The 4dδ level of FN¹⁵⁺ at R = 0.5 bohr

An electron in ℝ³ has H = −½Δ − 9/r_A − 7/r_B in atomic units, with A and B fixed 0.5 apart. In ξ = (r_A+r_B)/0.5 and η = (r_B−r_A)/0.5, 4dδ has axial angular momentum m = 2, one node in ξ and no node in η. We enclose the 4dδ eigenvalue E.

Bounds are rounded outwards (lower ones down, upper ones up). Gaps and percentages come from the printed numbers, unless stated otherwise.

At R = 0 the level is the 4d state of charge 16, at −8. At large R, 4dδ becomes A's n = 4 parabolic state with n₁ = 1, n₂ = 0, at −81/32.

With E = −8p², 2r_Ar_B(H−E) splits into
X = −∂(ξ²−1)∂ + 4/(ξ²−1) + p²(ξ²−1) − 8ξ on ξ > 1 and Y = −∂(1−η²)∂ + 4/(1−η²) + p²(1−η²) − η on |η| < 1.
Let α be X's second eigenvalue, and β Y's lowest. Both grow with p, and they cancel at the p of 4dδ. So any p and λ with α ≥ λ ≥ −β prove E ≥ −8p², and the reverse inequalities prove the reverse.

For a lower bound take p = 0.955 and λ = −6.7, and put ν = 8/2p = 800/191 and x = 1.91(ξ−1). Expand in Laguerre functions, f = x e^(−x/2) Σ cₖLₖ⁽²⁾(x), whose squared norms go as the binomials C(k+2,2). X is the diagonal 3.82(k+3/2) − ν(ν−1) − 8, plus D†D with D = x d/dx + x/2 − 609/191, minus 3.82/(x+3.82). D†D is a sum of squares that link neighbouring k. The last term is −1 plus more squares, since f²x/(x+3.82) is the minimum of (f−d)² + xd²/3.82 over a second series d with coefficients dₖ. Dropping the squares that reach k ≥ 3 can only lower X + 6.7. It leaves a diagonal tail ≥ 1.53 and this form, exact in the proof and rounded here:
−9.925c₀² − 18.31c₁² − 13.71c₂² + (2.188c₀ + 3c₁)² + 3(1.188c₁ + 4c₂)² + (c₀ − d₀)² + 3(c₁ − d₁)² + 6(c₂ − d₂)² + 0.7853(d₀ − d₁)² + 3.141(d₁ − d₂)².
Gaussian elimination, here and below on the exact form, gives the pivots 1.79 (d₀), −4.70 (c₀), 6.62 (d₁), 5.13 (c₁), 7.08 (d₂), 0.422 (c₂). Each negative one counts an eigenvalue under λ, and with one negative pivot, α ≥ −6.7.

On series Σ (2l+1)uₗPₗ⁽²⁾(η) of associated Legendre functions, Y − 6.7 has the form Σ C(l+2,4)[(2l+1)(l²+l−7.7)uₗ² + (l+3)(uₗ−uₗ₊₁)² + 0.912025(l+3)(l+4)(uₗ−uₗ₊₂)²/(2l+3)]. Dropping the squares that reach l ≥ 6 leaves a tail ≥ 34.3 and this symmetric 4×4 band matrix:
l | diagonal | to l+1 | to l+2 | pivot
2 | 0.4087 | −5 | −3.909 | 0.409
3 | 206.8 | −30 | −21.28 | 146
4 | 1799 | −105 | – | 1720
5 | 8712 | – | – | 8701
With no negative pivot, β ≥ 6.7 and E ≥ −8(0.955)² ≥ −7.297.

For an upper bound keep every square, but set the coefficients with k ≥ 3 or l ≥ 6 to zero, which can only raise α and β. At p = 0.95, λ = −6.8 and ν = 80/19, X + 6.8 gives
−10.02c₀² − 18.65c₁² − 14.51c₂² + (2.211c₀ + 3c₁)² + 3(1.211c₁ + 4c₂)² + 6(0.2105c₂)² + (c₀ − d₀)² + 3(c₁ − d₁)² + 6(c₂ − d₂)² + 0.7895(d₀ − d₁)² + 3.158(d₁ − d₂)² + 7.895d₂²,
with pivots 1.79 (d₀), −4.69 (c₀), 6.64 (d₁), 5.14 (c₁), 15.0 (d₂), −1.37 (c₂), so α < −6.8. Y − 6.8 gives Σ C(l+2,4)[(2l+1)(l²+l−7.8)uₗ² + (l+3)(uₗ−uₗ₊₁)² + 0.9025(l+3)(l+4)(uₗ−uₗ₊₂)²/(2l+3)], which is about −0.13 at (u₂, u₃, u₄, u₅) = (1, 0, 0, 0). So β < 6.8 and E < −7.220.

Keeping N Laguerre and L Legendre terms, and tuning p, gives these bounds on E. The spreads are the distances between the two bounds on α, and on β, at the true p.
N | L | α spread | β spread | lower | upper | gap/(−E) | time
0 | 0 | – | – | −11.4 | none | – | 7 ms
3 | 2 | 0.008 | 0.8 | −7.68 | −7.25 | 5.9% | 7 ms
3 | 4 | 0.008 | 9×10⁻⁵ | −7.2651 | −7.2610 | 0.056% | 6 ms
4 | 4 | 0.0003 | 9×10⁻⁵ | −7.26346 | −7.26328 | 0.0025% | 8 ms
5 | 6 | 2×10⁻⁵ | 3×10⁻⁹ | −7.2633578 | −7.2633481 | 0.00013% | 7 ms
6 | 6 | 2×10⁻⁶ | 3×10⁻⁹ | −7.2633535 | −7.2633522 | 1.8×10⁻⁵% | 7 ms
8 | 6 | 7×10⁻⁸ | 3×10⁻⁹ | −7.263352790 | −7.263352752 | 5.2×10⁻⁷% | 9 ms
The first row, with no squares, solves 10p + 4/p − 16/p² = 4. With long cuts but one whole group of squares omitted, the bound is −9.75 without D†D (34% too low), −7.76 without (1−η) (6.8% too low), −7.68 without p²(1−η²) (5.7% too low) and −7.49 without the differences of the dₖ (3.1% too low).

Uncertified, the eigenfunctions of X and Y for 4dδ have ⟨ξ⟩ = 3.508, ⟨ξ²⟩ = 16.79, ⟨η⟩ = 0.050 and ⟨η²⟩ = 0.148. So ⟨1/r_A⟩ = 4(3.508 + 0.050)/(16.79 − 0.148) = 0.855, ⟨1/r_B⟩ = 4(3.508 − 0.050)/(16.79 − 0.148) = 0.831. Their unrounded values give ⟨−½Δ⟩ = 6.25 and, by the virial theorem, dE/dR = 2.0.

Going through the components of 4d, cuts that reach a gap of 0.01% before rounding give:
level | ξ, η nodes | p | N | L | E
4dσ | 1, 2 | 1.1 | 4 | 6 | [−9.5063, −9.5053]
4dπ | 1, 1 | 1.0 | 4 | 5 | [−8.1335, −8.1328]
4dδ | 1, 0 | 0.95 | 4 | 4 | [−7.2635, −7.2632]
This proves 4dσ < 4dπ < 4dδ.